Cutting a C₁₂H₁₂ hydrocarbon with one hexagon into fragments: lower bounds in the extended Hubbard model

The molecule is C₁₂H₁₂, with the SMILES C=CC1=CC(=C)C(C=C)=CC1=C. Its 12 carbons, numbered in that order, have one π orbital each, and the 12 bonds are 1–2–3–4–5–6, 7–8–9, 10–11–12, 3–11, 5–7 and 7–10. The Hamiltonian is H = −t Σ hᵢⱼ + U Σ nᵢ↑nᵢ↓ + V Σ (nᵢ − 1)(nⱼ − 1), where hᵢⱼ = Σσ (c†ᵢσ cⱼσ + h.c.) hops along a bond. Here t = 1, U = 4 and V = 1.5 on the bonds, so energies are in units of t.

We bound E₀, the lowest energy of this finite lattice model with 12 π electrons, using interacting pieces of at most six atoms.

Bounds are rounded outwards (lower ones down, upper ones up, after a tiny safety margin that can shift even round values). Gaps and percentages come from the printed numbers.

From above, the best determinant found, which breaks spin symmetry with |n↑ − n↓| up to 0.79, gives −7.587 and a Lanczos vector of spin 0 over 853,776 determinants gives E₀ ≤ −8.775, with a hopping energy of −13.1. For a lower bound, put xᵢ = nᵢ − 1 and qᵢ = xᵢ²/2. Since Σxᵢ = 0, the on-site terms equal 4Σqᵢ. If H is cut into pieces, E₀ is at least the sum of their lowest eigenvalues, each taken over all electron numbers N and spins S (Anderson's bound).

Start with the bonds. Each term is shared equally among those of the 12 pieces that contain it. Like pieces share a row.

piece | how many | N, S | energy ≥
−h₁₂ + 4q₁ + 2q₂ + (3/2)x₁x₂ | 2 | 2, 0 | −1.3861
−h₂₃ + 2q₂ + (4/3)q₃ + (3/2)x₂x₃ | 6 | 2, 0 | −1.9185
−h₃,₁₁ + (4/3)(q₃ + q₁₁) + (3/2)x₃x₁₁ | 2 | 2, 0 | −2.0851
−h₅₆ + (4/3)q₅ + 4q₆ + (3/2)x₅x₆ | 2 | 2, 0 | −1.5001

So E₀ ≥ −2×1.3861 − 6×1.9185 − 2×2.0851 − 2×1.5001 = −21.4536. The pieces' ground states disagree: ⟨q₅⟩ is 0.180 in {5, 6} but 0.260 in {5, 7} (the symmetry-averaged trial state has 0.173). Moving a little of a term to the piece where it contributes the higher energy raises the sum.

The next table tunes the shares, then adds a free-electron piece that spans the whole graph (its minimum is −Σ|one-electron levels|), and then lets overlapping pieces trade terms Sᵢ·Sⱼ, xᵢxⱼ and longer hops that cancel in the sum. A piece that lies inside a larger one is dropped. A linking piece is a bond that those rings miss, with its neighbours if that makes at most six.

pieces | how many | atoms in each | equal | tuned | free piece | trades | gap/hopping energy | seconds
bonds | 12 | 2 | −21.46 | −21.19 | −13.59 | −13.59 | 37% | 1.1
stars (an atom and its neighbours) | 8 | 3–4 | −11.68 | −9.82 | −9.82 | −9.80 | 7.8% | 1.5
connected triples | 16 | 3 | −13.64 | −11.76 | −11.15 | −11.10 | 18% | 2.6
hexagons with linking pieces | 5 | 4–6 | −11.11 | −9.68 | −9.68 | −9.61 | 6.4% | 7.9
connected sets of four | 24 | 4 | −13.71 | −9.81 | −9.81 | −9.64 | 6.6% | 9.9
bonds with all their neighbours | 8 | 5–6 | −11.89 | −9.50 | −9.50 | −9.31 | 4.1% | 11

For the bonds with all their neighbours, the three steps remove 77%, 0% and 6% of the equal shares' gap.

Here is a whole certificate on the bonds with all their neighbours, with the shares from the column “tuned” rounded. Copies are images under the symmetry (1↔9, 2↔8, 3↔7, 4↔10, 5↔11, 6↔12). A piece's slack is its mean in the symmetry-averaged trial state less its bound.

piece | copies | N, S | energy ≥ | slack
−h₁₂ − 0.95h₂₃ − 0.52h₃₄ − 0.38h₃,₁₁ + 4q₁ + 3.97q₂ + 3.27q₃ + 0.68q₄ + 0.12q₁₁ + 1.5x₁x₂ + 1.39x₂x₃ + 0.81x₃x₄ + 0.7x₃x₁₁ | 2 | 4, 0 or 6, 0 | −2.302 | 0.142
0.01(q₃ + q₄) | 2 | 2, 0 or 2, 1 | −0.001 | 0.004
−0.05h₂₃ − 0.09h₃₄ − 0.15h₃,₁₁ − 0.08h₁₀,₁₁ − 0.12h₁₁,₁₂ + 0.03q₂ + 0.56q₃ + 0.07q₄ − 0.01q₁₀ + 0.52q₁₁ + 0.54q₁₂ + 0.11x₂x₃ + 0.12x₃x₄ + 0.21(x₃x₁₁ + x₁₁x₁₂) + 0.09x₁₀x₁₁ | 2 | 6, 0 | −0.374 | 0.036
−0.39h₃₄ − 0.92h₄₅ − 0.88h₅₆ − 0.47h₅₇ + 0.3q₃ + 3.25q₄ + 3.36q₅ + 3.46q₆ − 0.14q₇ + 0.57x₃x₄ + 1.41x₄x₅ + 1.29x₅x₆ + 0.59x₅x₇ | 2 | 5, 1/2 | −2.076 | 0.183

So E₀ ≥ −2×2.302 − 2×0.001 − 2×0.374 − 2×2.076 = −9.506. The slacks of all copies add up to 0.730, which is this certificate's gap up to rounding, and 50% of that lies in the piece on {3, 4, 5, 6, 7} and its image. The best entry in the table of all the cuts gives −9.31 ≤ E₀ ≤ −8.775.